Temple and Schur bounds for Ni₆ as a ring of 6 with second-neighbour bonds

All 6 sites are Ni²⁺ (s = 1). H = Σ J Sᵢ·Sⱼ over 12 bonds (model values, cm⁻¹):
J = 20 on 1–2, 1–6, 2–3, 3–4, 4–5, 5–6
J = −10 on 2–4
J = −9 on 4–6
J = −8 on 1–3, 1–5, 2–6, 3–5
Bound E(S), the lowest energy of total spin S, and find the ground state's spin.

Bounds are rounded outwards (lower ones down, upper ones up), and the squared elements w and the terms of Schur's sum are rounded up. Errors and differences come from the printed numbers.

With S(…) summing spins, H is H₀ = −8 S₁·S₅ − 8 S(1,5)·S₃ − 8 S₂·S₆ − 10 S(2,6)·S₄ + 20 S(1,3,5)·S(2,4,6) plus V = −20 S₁·S₄ − 20 S₂·S₅ − 20 S₃·S₆ + S₄·S₆. If S(1,5), S(1,3,5), S(2,6) and S(2,4,6) have spins a, b, c and d, H₀ has Kambe's levels ε = −14 b(b+1) + c(c+1) − 15 d(d+1) + 10 S(S+1) + 50. Piece by piece,
  −20 S₁·S₄ ≥ −20×1×1 = −20
  −20 S₂·S₅ ≥ −20×1×1 = −20
  −20 S₃·S₆ ≥ −20×1×1 = −20
  S₄·S₆ ≥ −1×(1 + 1) = −2
So V ≥ −20 − 20 − 20 − 2 = −62.

By Weyl, a sector's nth level is at least its nth ε − 62; ρ is this bound for n = 2. Its first Kambe state has ⟨H⟩ = η ≥ E, where each bond of V adds J × projection factors × the dot product of the groups it joins. V's squared elements w to other states follow from 6j symbols, and only nonzero ones are listed. Temple gives E ≥ η − Σw/(ρ − η) if η < ρ. The Schur complement gives E ≥ L if L < ρ and Σ w/(ε − 62 − L) ≤ η − L.

S = 0, 15 multiplets: (a, b, c, d) = (2, 3, 2, 3) at ε = −292, (1, 2, 1, 2) at −122, (2, 2, 1, 2) at −122, (1, 2, 2, 2) at −118, …
  η = −292 − 20×(1/3)×(1/3)×(−12) − 20×(1/3)×(1/3)×(−12) − 20×(1/3)×(1/3)×(−12) + 1×(1/2)×2 = −211, and ρ = −184.
  To (1, 2, 1, 2) at −122: w = 20²×7/20 = 140
  To (2, 2, 1, 2) at −122: w = (−20 − 2×20)²×7/60 = 420
  To (1, 2, 2, 2) at −118: w = (−2×20 − 20)²×7/60 = 420
  To (2, 2, 2, 2) at −118: w = (−2×20 + 20 − 2×20)²×7/180 = 140
  Temple: E ≥ −211 − 1120/27 ≥ −252.49.
  Schur: L = −233 works, as 140/49 + 420/49 + 420/53 + 140/53 ≤ 2.858 + 8.572 + 7.925 + 2.642 = 21.997 ≤ 22.

S = 1, 36 multiplets: (a, b, c, d) = (2, 3, 2, 3) at ε = −272, (1, 2, 2, 3) at −188, (2, 2, 2, 3) at −188, (2, 3, 1, 2) at −186, …
  η = −272 − 20×(1/3)×(1/3)×(−11) − 20×(1/3)×(1/3)×(−11) − 20×(1/3)×(1/3)×(−11) + 1×(1/2)×2 = −593/3, between −197.667 and −197.666, and ρ = −250.
  To (1, 2, 1, 2) at −102: w = 20²×14/45 < 124.5
  To (2, 2, 1, 2) at −102: w = (−20 − 2×20)²×14/135 < 373.4
  To (1, 2, 2, 2) at −98: w = (−2×20 − 20)²×14/135 < 373.4
  To (2, 2, 2, 2) at −98: w = (−2×20 + 20 − 2×20)²×14/405 < 124.5
  Temple fails, as η ≥ ρ.
  Schur: L = −250.01 works, as 124.5/86.01 + 373.4/86.01 + 373.4/90.01 + 124.5/90.01 ≤ 1.448 + 4.342 + 4.149 + 1.384 = 11.323 ≤ 52.343. Only L < ρ stops L from rising, although V doesn't couple the first state to the second.

S = 2, 40 multiplets: (a, b, c, d) = (2, 3, 2, 3) at ε = −232, (1, 2, 2, 3) at −148, (2, 2, 2, 3) at −148, (2, 3, 1, 2) at −146, …
  η = −232 − 20×(1/3)×(1/3)×(−9) − 20×(1/3)×(1/3)×(−9) − 20×(1/3)×(1/3)×(−9) + 1×(1/2)×2 = −171, and ρ = −210.
  To (1, 2, 1, 2) at −62: w = 20²×6/25 = 96
  To (2, 2, 1, 2) at −62: w = (−20 − 2×20)²×2/25 = 288
  To (1, 2, 2, 2) at −58: w = (−2×20 − 20)²×2/25 = 288
  To (2, 2, 2, 2) at −58: w = (−2×20 + 20 − 2×20)²×2/75 = 96
  Temple fails, as η ≥ ρ.
  Schur: L = −210.01 works, as 96/86.01 + 288/86.01 + 288/90.01 + 96/90.01 ≤ 1.117 + 3.349 + 3.2 + 1.067 = 8.733 ≤ 39.01. Only L < ρ stops L from rising, although V doesn't couple the first state to the second.

S = 3, 29 multiplets: (a, b, c, d) = (2, 3, 2, 3) at ε = −172, (1, 2, 2, 3) at −88, (2, 2, 2, 3) at −88, (2, 3, 1, 2) at −86, …
  η = −172 − 20×(1/3)×(1/3)×(−6) − 20×(1/3)×(1/3)×(−6) − 20×(1/3)×(1/3)×(−6) + 1×(1/2)×2 = −131, and ρ = −150.
  To (1, 2, 1, 2) at −2: w = 20²×3/20 = 60
  To (2, 2, 1, 2) at −2: w = (−20 − 2×20)²×1/20 = 180
  To (1, 2, 2, 2) at 2: w = (−2×20 − 20)²×1/20 = 180
  To (2, 2, 2, 2) at 2: w = (−2×20 + 20 − 2×20)²×1/60 = 60
  Temple fails, as η ≥ ρ.
  Schur: L = −150.01 works, as 60/86.01 + 180/86.01 + 180/90.01 + 60/90.01 ≤ 0.698 + 2.093 + 2 + 0.667 = 5.458 ≤ 19.01. Only L < ρ stops L from rising, although V doesn't couple the first state to the second.

Diagonalization certifies −218.9293 ≤ E(0) ≤ −218.9292. Errors from that upper end, relative to η − E ≈ −211 + 218.9292 = 7.9292, with Schur and Ritz keeping the lowest Kambe states exactly:
  Weyl: ≥ −354 (1703%)
  Temple: ≥ −252.49 (423%)
  1 state: ≥ −233 (177%), ≤ −211 (100%)
  3 states: ≥ −226.30 (93%), ≤ −215.04 (49%)
  5 states: ≥ −219.23 (3.8%), ≤ −218.54 (4.9%)
  11 states: ≥ −219.011 (1.0%), ≤ −218.80 (1.6%)
  14 states: ≥ −218.9330 (0.048%), ≤ −218.917 (0.15%)
Second-order perturbation theory, −211 − 140/170 − 420/170 − 420/174 − 140/174 ≈ −217.51, is too high by 18% of η − E.

For other spins Weyl gives E(4) ≥ −154 from (2, 3, 2, 3), E(5) ≥ −54 from (2, 3, 2, 3), E(6) ≥ 66 from (2, 3, 2, 3). That leaves S = 0 and 1 open. With every sector diagonalized, E(0) ≤ −218.9292 and any other spin has E ≥ −204.82, so 0 is lowest, by at least 14.1092 cm⁻¹.